Bounds on ground-state correlations in the extended Hubbard model on a chain with four-rings and six sites per cell at n = 1

Spin-½ electrons move on an infinite one-dimensional lattice with sites A, B, C, D, E and F in each cell. Each cell's bonds, with the far end's cell offset in brackets, are of three types:
  α: A–C, A–F, C–E, E–F
  β: A–D, B–E
  γ: A–E(1)
Coordination numbers are 4 for A and E, 1 for B and D, and 2 for C and F.

  H = Σ_bonds [−t T_ij + V q_i q_j] + Σ_sites (U/2) q_i²,

with T_ij = Σ_σ (c†_iσ c_jσ + h.c.) and q_i = n_i − 1. Here t = 1, V = 1 and U = 1. There is n = 1 electron per site, and e is the ground-state energy per site. What can be proved about ⟨q(A0)²⟩ and ⟨q(A0) q(E1)⟩ and about other local means, in any ground state averaged over the translations and point symmetries of H? Sites are named by position, so B1 is site B of cell 1.

Bounds and proved ranges are rounded outwards (lower ends down, upper ends up). Percentages and ratios come from the printed numbers.

Averaging also over spin rotations and the particle–hole symmetry changes none of the means bounded here. The state's expectation values (moments) have the given density, and obey four more kinds of constraint. Minimizing and maximizing a mean over all symmetric moments that do so is a semidefinite program, whose dual certifies the range.

Positivity: ⟨O†O⟩ ≥ 0 for every O on one bond, and for all linear combinations of the following. Operators are taken from windows: those of radius 0 to 2, counted in bonds, around the sites A0 E1 hold 2, 8 and 10 sites. The largest supplies c_i; b_i. That of radius 1 supplies S_i; {n_i, n_i²}; c_i c_i; c†_i c_j; c_i c_j; q_i c_j; S_i c_j; c†_i c_j c_j; S_i S_j; S_i c_l; q_i c_l. Here a pair i, j is a bond; l is two bonds from i; b_iσ = (2n_i,−σ − 1)c_iσ; S is the spin. Adjoints and all spin components are included. Positivity is also imposed for all O on the sites A0 C0 F0, A0 C0 D0, A0 C0 E0, A0 D0 E1 and A0 C0 E1. These involve 771 moments and give e ≥ −1.2238.

Energy: a ground state lies below every trial state. Uncorrelated sites, filled at random so as to minimize just the on-site terms, have energy 0. A Hartree–Fock state in a doubled cell (densities that differ by up to 1.68 on equivalent sites) gives e ≤ −1.1817. Matrix-product states of bond dimension 16, 40 and 100 give e ≤ −1.0964, −1.0999 and −1.1005. So the moments' energy is held below −1.1817.

Stationarity: ⟨[H, O]⟩ = 0 for every number-conserving O. A search among O of low degree gave twelve independent equations with no new moments, raising the bound to −1.2218.

Stability: the state is a ground state of H − μN for some chemical potential μ, so ⟨O†[H − μN, O]⟩ ≥ 0. This is imposed for linear combinations of one-site operators from the window of radius 1. Particle–hole symmetry allows μ = 0, so they may add or remove particles. For Hermitian O it is the sum rule ⟨[O, [H, O]]⟩ ≥ 0:
  O = q(A0) gives 2⟨T(A0,C0)⟩ + ⟨T(A0,D0)⟩ + ⟨T(A0,E1)⟩ ≥ 0.

The table has the proved ranges as constraints are added, and then as some are weakened again.
constraints | ⟨q(A0)²⟩ | ⟨q(A0) q(E1)⟩ | seconds
single bonds and energy | 0.063 to 0.988 | −0.988 to 0.951 | <0.1
positivity and energy | 0.502 to 0.817 | −0.664 to −0.064 | 3
+ stationarity | 0.558 to 0.764 | −0.565 to −0.105 | 3
+ stability | 0.558 to 0.764 | −0.565 to −0.105 | 4
no energy ceiling | 0.309 to 0.974 | −0.916 to 0.644 | 4
no energy ceiling and no stability | 0.000 to 1.000 | −1.000 to 1.000 | 3
For ⟨q(A0)²⟩, stationarity narrows the range by 35%. With no ceiling it is 3.2 times as wide, and there stability cuts 34% of the range. For ⟨q(A0) q(E1)⟩, stationarity narrows the range by 23%. With no ceiling it is 3.4 times as wide, and there stability cuts 22% of the range.

With all constraints, and P_ij = c†_i↑ c†_i↓ c_j↓ c_j↑ + h.c., the proved ranges are these, beside uncertified values.
mean | bonds apart | proved range | best trial state
⟨q(A0)²⟩ | 0 | 0.558 to 0.764 | 0.707
⟨q(C0)²⟩ | 0 | 0.358 to 0.891 | 0.853
⟨q(D0)²⟩ | 0 | 0.286 to 0.899 | 0.839
⟨T(A0,C0)⟩ | 1 | 0.581 to 0.952 | 0.695
⟨T(A0,E1)⟩ | 1 | 0.202 to 0.733 | 0.447
⟨T(A0,D0)⟩ | 1 | 0.689 to 1.369 | 1.042
⟨S(A0)·S(D0)⟩ | 1 | −0.192 to −0.037 | −0.102
⟨S(A0)·S(E1)⟩ | 1 | −0.092 to 0.027 | −0.019
⟨S(A0)·S(C0)⟩ | 1 | −0.118 to −0.021 | −0.045
⟨S(C0)·S(D0)⟩ | 2 | −0.165 to 0.097 | −0.004
⟨q(A0) q(E1)⟩ | 1 | −0.565 to −0.105 | −0.440
⟨q(A0) q(D0)⟩ | 1 | −0.732 to −0.210 | −0.666
⟨q(A0) q(C0)⟩ | 1 | −0.698 to −0.232 | −0.602
⟨q(A0) q(C1)⟩ | 2 | 0.007 to 0.641 | 0.541
⟨q(A0) q(B1)⟩ | 2 | −0.055 to 0.640 | 0.530
⟨P(A0,D0)⟩ | 1 | −0.074 to 0.292 | 0.136

The sign of the spin correlation is antiferromagnetic for ⟨S(A0)·S(D0)⟩ and ⟨S(A0)·S(C0)⟩, and left open for ⟨S(A0)·S(E1)⟩ and ⟨S(C0)·S(D0)⟩. The energy itself is known to 3.4% of the 1.1817 gained over the uncorrelated sites: −1.2218 ≤ e ≤ −1.1817.